Quenched free energy of a disordered hard-core gas on a ladder

No two neighbouring sites of an infinite two-leg ladder may both be occupied. A step adds a rung, with weight u for a particle on the first leg, v for one on the second, or w if it is empty. Steps are independently of type A with v = 6, B with v = 1 or C with v = 2, equally likely, and u = 1 and w = 1 throughout. Bound γ = lim ⟨ln Z⟩/N = −βf per step.

Bounds are rounded outwards (lower ones down, upper ones up), and the gaps between them come from the printed numbers.

The state is the last rung, 00, 10 or 01. From the old state (row) to the new (column), the transfer matrices are A = [1 1 6; 1 0 6; 1 1 0], B = [1 1 1; 1 0 1; 1 1 0] and C = [1 1 2; 1 0 2; 1 1 0].

By Jensen, averaging Z itself bounds γ from above: (1/3)A + (1/3)B + (1/3)C = [1 1 3; 1 0 3; 1 1 0] has the characteristic polynomial λ³ − λ² − 7λ − 3 and top eigenvalue 3.3539, so γ ≤ 1.2102. Multiplying each type's matrix by some c > 0 only adds ⟨ln c⟩ to γ, but can improve this annealed bound (Morita). Annealing shifts the types' frequencies to 0.448, 0.257 and 0.295, and c = (4, 7, 6) counters that. It gives [17 17 43; 17 0 43; 17 17 0]/3, with eigenvalue 17.9409, and subtracting (1/3) ln 4 + (1/3) ln 7 + (1/3) ln 6 leaves γ ≤ 1.1791. Such weights on runs of 2 and 3 steps give 1.17744 and 1.17711. From below, ln Z is convex in the entries' logarithms, so each entry may be replaced by its geometric mean: [1 1 2.2894; 1 0 2.2894; 1 1 0] has eigenvalue 3.0644, and γ ≥ 1.1198.

End the product of matrices with the column e = (2, 1, 1), which doesn't change γ. A step M after the k steps W multiplies Z by a weighted mean of the ratios of WMe's components to We's, whatever came earlier. So the mean logarithms of the least and greatest ratio bound γ.
k = 0: Ae = (9, 8, 3): 3 to 8; Be = (4, 3, 3): 2 to 3; Ce = (5, 4, 3): 5/2 to 4. So (1/3) ln 3 + (1/3) ln 2 + (1/3) ln(5/2) ≤ γ ≤ (1/3) ln 8 + (1/3) ln 3 + (1/3) ln 4, or 0.902 ≤ γ ≤ 1.522.
k = 1: AAe = (35, 27, 17): 27/8 to 17/3; ABe = (25, 22, 7): 7/3 to 25/9; ACe = (27, 23, 9): 23/8 to 3; BAe = (20, 12, 17): 4 to 17/3; BBe = (10, 7, 7): 7/3 to 5/2; BCe = (12, 8, 9): 8/3 to 3; CAe = (23, 15, 17): 15/4 to 17/3; CBe = (13, 10, 7): 7/3 to 13/5; CCe = (15, 11, 9): 11/4 to 3. So 1.057 ≤ γ ≤ 1.266.
k = 2: AAAe = (164, 137, 62): 62/17 to 137/27; AABe = (89, 67, 47): 67/27 to 47/17; AACe = (104, 81, 50): 50/17 to 3; ABAe = (134, 122, 32): 32/7 to 61/11; ABBe = (59, 52, 17): 59/25 to 17/7; ABCe = (74, 66, 20): 20/7 to 3; ACAe = (140, 125, 38): 38/9 to 125/23; ACBe = (65, 55, 23): 55/23 to 23/9; ACCe = (80, 69, 26): 26/9 to 3; BAAe = (79, 52, 62): 62/17 to 13/3; BABe = (54, 32, 47): 8/3 to 47/17; BACe = (59, 36, 50): 50/17 to 3; BBAe = (49, 37, 32): 32/7 to 37/7; BBBe = (24, 17, 17): 12/5 to 17/7; BBCe = (29, 21, 20): 20/7 to 3; BCAe = (55, 40, 38): 38/9 to 5; BCBe = (30, 20, 23): 5/2 to 23/9; BCCe = (35, 24, 26): 26/9 to 3; CAAe = (96, 69, 62): 62/17 to 23/5; CABe = (61, 39, 47): 13/5 to 47/17; CACe = (68, 45, 50): 50/17 to 3; CBAe = (66, 54, 32): 32/7 to 27/5; CBBe = (31, 24, 17): 31/13 to 17/7; CBCe = (38, 30, 20): 20/7 to 3; CCAe = (72, 57, 38): 38/9 to 57/11; CCBe = (37, 27, 23): 27/11 to 23/9; CCCe = (44, 33, 26): 26/9 to 3. So 1.128 ≤ γ ≤ 1.224.

Gaps are relative to the plain annealed bound's excess over the last row's midpoint, 0.0332.
k | sequences | γ ≥ | γ ≤ | gap | time
2 | 27 | 1.128 | 1.224 | 289% | <0.01 s
3 | 81 | 1.154 | 1.201 | 142% | <0.01 s
4 | 243 | 1.165 | 1.188 | 69% | <0.01 s
5 | 729 | 1.171 | 1.183 | 36% | <0.01 s
6 | 2,187 | 1.1742 | 1.1795 | 16% | 0.01 s
7 | 6,561 | 1.1757 | 1.1784 | 8.1% | 0.04 s
8 | 19,683 | 1.1763 | 1.1776 | 3.9% | 0.1 s
10 | 177,147 | 1.17684 | 1.17714 | 0.90% | 1 s

The periodic chain ABC = [17 10 30; 15 8 28; 5 4 6] grows at 1.1817 per step, above γ. Long pure stretches, with eigenvalues 4.3258, 1 + √2 and 2.9354, give 1.1409, below γ.